Zero-point energy of FBCl⁺ with the exact kinetic energy

In FBCl⁺, let ρ₁ and ρ₂ be the vectors from the central B to F and Cl, in units of 1.234 and 1.608 Å, and θ the angle between them. Put uᵢ = 1/|ρᵢ|, zᵢ = 1 − uᵢ and d = cos θ + 1. With the commonest isotopes and the centre of mass removed, in cm⁻¹,

H = −0.5827∇₁² − 0.1864∇₂² − (1.003∇₁ + 0.7695∇₂)² + V₁ + V₂ + (0.5827u₁² + 0.1864u₂²)(25800d + 12400d²) + W,
V₁ = 416000z₁² − 244000z₁³ + 900000z₁⁶,
V₂ = 413000z₂² − 417000z₂³ + 8000000z₂⁶,
W = 44000z₁z₂.

The potential was fitted to B3LYP/def2-TZVPP gradients near equilibrium, except for the sixth powers, which were added to keep each Vᵢ above most of its quadratic term. The rounded numbers define H. Bound the lowest of its levels E₀ ≤ E₁ ≤ … with zero angular momentum. All claims are about this model, not about experiment.

Bounds, including any figure marked "at least", are rounded outwards (lower ones down, upper ones up), and the coefficients of inequalities in the safe direction. Gaps and percentages come from the printed bounds.

Three steps lead to a solvable operator below H. The term with the sum of gradients is the central B atom's kinetic energy, which is nonnegative and is dropped. By Sturm's theorem V₁ ≥ 341000z₁² and V₂ ≥ 339000z₂². And completing squares, 44000z₁z₂ ≥ −16600z₁² − 29200z₂².

At zero angular momentum ψ depends only on the lengths ρᵢ and on c = cos θ, and on ρ₁ρ₂ψ each −∇ᵢ² acts as −∂²/∂ρᵢ² + uᵢ²L², with L² = −∂_c(1 − c²)∂_c. What is left therefore separates, since both bonds see the same angular operator L² + 25800d + 12400d². Its lowest levels λ are at least 227.13, 683.29 and 1141.24, as found in Legendre polynomials with the potential among high degrees replaced by its minimum.

Each bond is then a Kratzer problem k(−∂²/∂ρ² + λu²) + Dz², with levels D(1 − g/n²) for g = D/k and n = v + ½ + √(g + λ + ¼), v = 0, 1, …. For B–F, k = 0.5827 and D = 341000 − 16600 = 324400, so g ≈ 556719 and the lowest has n − √g ≈ 0.652356 and an energy of at least 566.51. For B–Cl, k = 0.1864 and D = 339000 − 29200 = 309800, so g ≈ 1662020 and the lowest has n − √g ≈ 0.588184 and an energy of at least 282.49. Adding the two bonds' energies at the same λ, for quanta (v₁, v₂, angular), gives E₀ ≥ 849 from (0, 0, 0), E₁ ≥ 1198.71 from (0, 0, 1), E₂ ≥ 1328.4 from (0, 1, 0) and E₃ ≥ 1549.32 from (0, 0, 2) (200 ms).

That bound on E₀ is 811 under the best upper bound below, or 49% of E₀. In the best trial state below (uncertified), the central atom's kinetic energy accounts for 513 of it, the lowered stretching curves for 115 and the cross terms for 20; the other 163 is gained by relaxing the state.

Temple's inequality needs a bound on E₁ above E₀ ≈ 1660.2, and 1198.71 is below it. Call the separable operator H₀. The levels of H₀ + t(H − H₀) rise with t, so a lower bound at one t holds at all larger t, and for H. If at some t a level's Ritz value is under the known bound on the next, Lehmann's method bounds that level and all lower ones from below. Starting from the separable state (0, 1, 3), with 520 functions (27 s):

t | known | Ritz value of the level beneath, at this t | new bounds
0.02 | E₁₄ ≥ 2379.59 | 2355.1 | E₁₃ ≥ 2355, E₁₂ ≥ 2332.7
0.04 | E₁₂ ≥ 2332.7 | 2306.3 | E₁₁ ≥ 2306.3, E₁₀ ≥ 2290.4
0.06 | E₁₀ ≥ 2290.4 | 2226.3 | E₉ ≥ 2226.2, E₈ ≥ 2221.3
0.08 | E₈ ≥ 2221.3 | 2149.6 | E₇ ≥ 2149.5
0.12 | E₇ ≥ 2149.5 | 2089.3 | E₆ ≥ 2089.3
0.16 | E₆ ≥ 2089.3 | 2043.1 | E₅ ≥ 2043, E₄ ≥ 2036
0.2 | E₄ ≥ 2036 | 1998.9 | E₃ ≥ 1998.9
0.48 | E₃ ≥ 1998.9 | 1959.4 | E₂ ≥ 1959.4
0.52 | E₂ ≥ 1959.4 | 1931.5 | E₁ ≥ 1931.5

Now take ρ₁^512.8 exp(−512ρ₁) ρ₂^728.9 exp(−728ρ₂) (1 − cos θ)^100 times a polynomial in ρ₁, ρ₂ and cos θ. All integrals are rational multiples of its norm (3.2 s). The Ritz energy ε is an upper bound, and with E₁ ≥ 1931.5 and the variance σ², Temple's lower bound is ε − σ²/(1931.5 − ε), provided that the denominator is positive.

degree | functions | ε | σ² | Temple's bound | gap/E₀
0 | 1 | 1770 | 253500 | 200 | 95%
2 | 10 | 1672 | 40300 | 1516 | 9.4%
4 | 35 | 1662 | 5856 | 1639 | 1.4%
6 | 84 | 1660.4 | 806.7 | 1657.3 | 0.19%
8 | 165 | 1660.23 | 111.1 | 1659.81 | 0.025%
10 | 286 | 1660.214 | 15.49 | 1660.156 | 0.0035%

So 1660.156 ≤ E₀ ≤ 1660.214 for FBCl⁺. The harmonic frequencies of this H are 1803.81, 734.96, 393.96 and 393.96, and half their sum, 1663.345, is too high by at least 3.1. The best state has ⟨z₁⟩ = 0.00319, ⟨z₂⟩ = 0.00230 and ⟨d⟩ = 0.0098, uncertified.

Gaps and ratios use the printed bounds unless stated. Intermediate decimals and uncertified values are each rounded from full precision, but the half sum and the gain from relaxing use the printed ones. The final lower bound is the row of degree 10.